Eight spin-½ electrons on Haldane's sphere at 2l = 6 with V₀ repulsion, total spin 0

N = 8 spin-½ electrons share the 7 orbitals of one Landau level on a sphere, a finite shell with l = 3. That is one flux quantum above the value 2l = (3/4) N − 1 of the singlet ν = 4/3 state. With n_m the number of pairs of angular momentum 2l − m (spin triplets for odd m, singlets otherwise), and Haldane's pseudopotentials V_m as coefficients,
H = n₀.
Bound the lowest energy E with total spin S = 0.

Bounds are rounded outwards (lower ones down, upper ones up), and the certificate's constant down. Gaps come from the printed numbers.

The 7 numbers n_m ≥ 0 sum to 28, of which S(S + 1)/2 + 3N(N − 2)/8 = 18 are triplets. Spread evenly over the pair states they give 4.64286, the mean energy of all 490 states with S = S_z = 0. The best S = 0 vector in 119 occupation states (40 ms) gives E ≤ 1.85715. Gaps to the upper bound are given as shares of the 2.78571 gained below that mean.

Minimizing ⟨H⟩ over mean n_m, under conditions that every state obeys, bounds E from below. The rank-k density multipole has the square G_k = 8 + 2 Σ R_k(m) n_m ≥ 0, where the 6j symbol in R_k(m) = 7(−1)^m{3 3 6−m; 3 3 k} makes it a polynomial in x = (6 − m)(7 − m)/24 − 1: R₁ = x, R₂ = (24 x² + x − 8)/15. The spin density gives G′_k = 24 + 2 (Σ_triplet − 3 Σ_singlet) R_k n_m ≥ 0. The six holes form h_m = n_m − (1/7) w_m ≥ 0 pairs in a channel of w_m states, so n₀ ≥ 13/7, n₁ ≥ 33/7, n₂ ≥ 9/7 and so on.
The G_k with k ≤ 2 leave the bound at the trivial 0.
With G₁, …, G₃ alone, the minimum 0.72727 has n₀ = 8/11, n₁ = 44/3, n₂ = 54/77, n₃ = 10/3 and n₄ = 60/7, where R₃ ≈ 0.167, −0.500, 0.167, 0.500, 0.167 and G₁ = G₂ = G₃ = 0.
With G₁, …, G₄ alone, the minimum 1.11688 has n₀ = 86/77, n₁ = 13, n₂ = 27/11, n₃ = 5, n₄ = 5 and n₆ = 10/7, where R₄ ≈ 0.045, −0.258, 0.490, −0.167, −0.500, 1.000 and G₁ = G₂ = G₃ = G₄ = 0.
Each row gives the bound, and the multipole that its minimum violates most (relative to its constant term), both from unrounded n_m.
conditions | E ≥ | gap | worst multipole | time
G_k, k ≤ 2 | 0.00000 | 67% | G₃ = −13 | <1 ms
G_k, k ≤ 3 | 0.72727 | 41% | G₄ = −8.5 | <1 ms
G_k, k ≤ 4 | 1.11688 | 27% | G′₂ = −2.0 | <1 ms
all G_k, G′_k | 1.12467 | 26% | all ≥ 0 | 1 ms
+ holes | 1.85714 | 0.00036% | all ≥ 0 | 3 ms

A rounded certificate for the full linear program subtracts
h₀
from H, leaving the constant 1.8571428 and pair energies ≥ 0.0000000. So E ≥ 0 + 1.8571428 ≥ 1.85714.

In all, 1.85714 ≤ E ≤ 1.85715.

The mean n_m at each optimum, and the structure factor from all the unrounded n_m (uncertified):
m | x | spread evenly | linear program | best trial
0 | 0.75 | 4.64 | 1.86 | 1.86
1 | 0.25 | 9.43 | 10.02 | 11.15
2 | −0.17 | 3.21 | 7.04 | 3.84
3 | −0.50 | 6.00 | 3.50 | 5.24
4 | −0.75 | 1.79 | 0.96 | 3.43
5 | −0.92 | 2.57 | 4.48 | 1.61
6 | −1.00 | 0.36 | 0.14 | 0.88
G_k/8 for k = 1, …, 6, linear program: 0, 0.08, 0, 1.19, 1.19, 0.21.
Best trial: 0.00, 0.13, 0.22, 0.41, 0.64, 1.08.

The same conditions, spin by spin, put each of S = 0, 1, 2 and 3 between 1.85714 and 1.85715.
No spin is excluded for the ground state. A Zeeman term −B S_z forces S = 3 when B > 0.00001.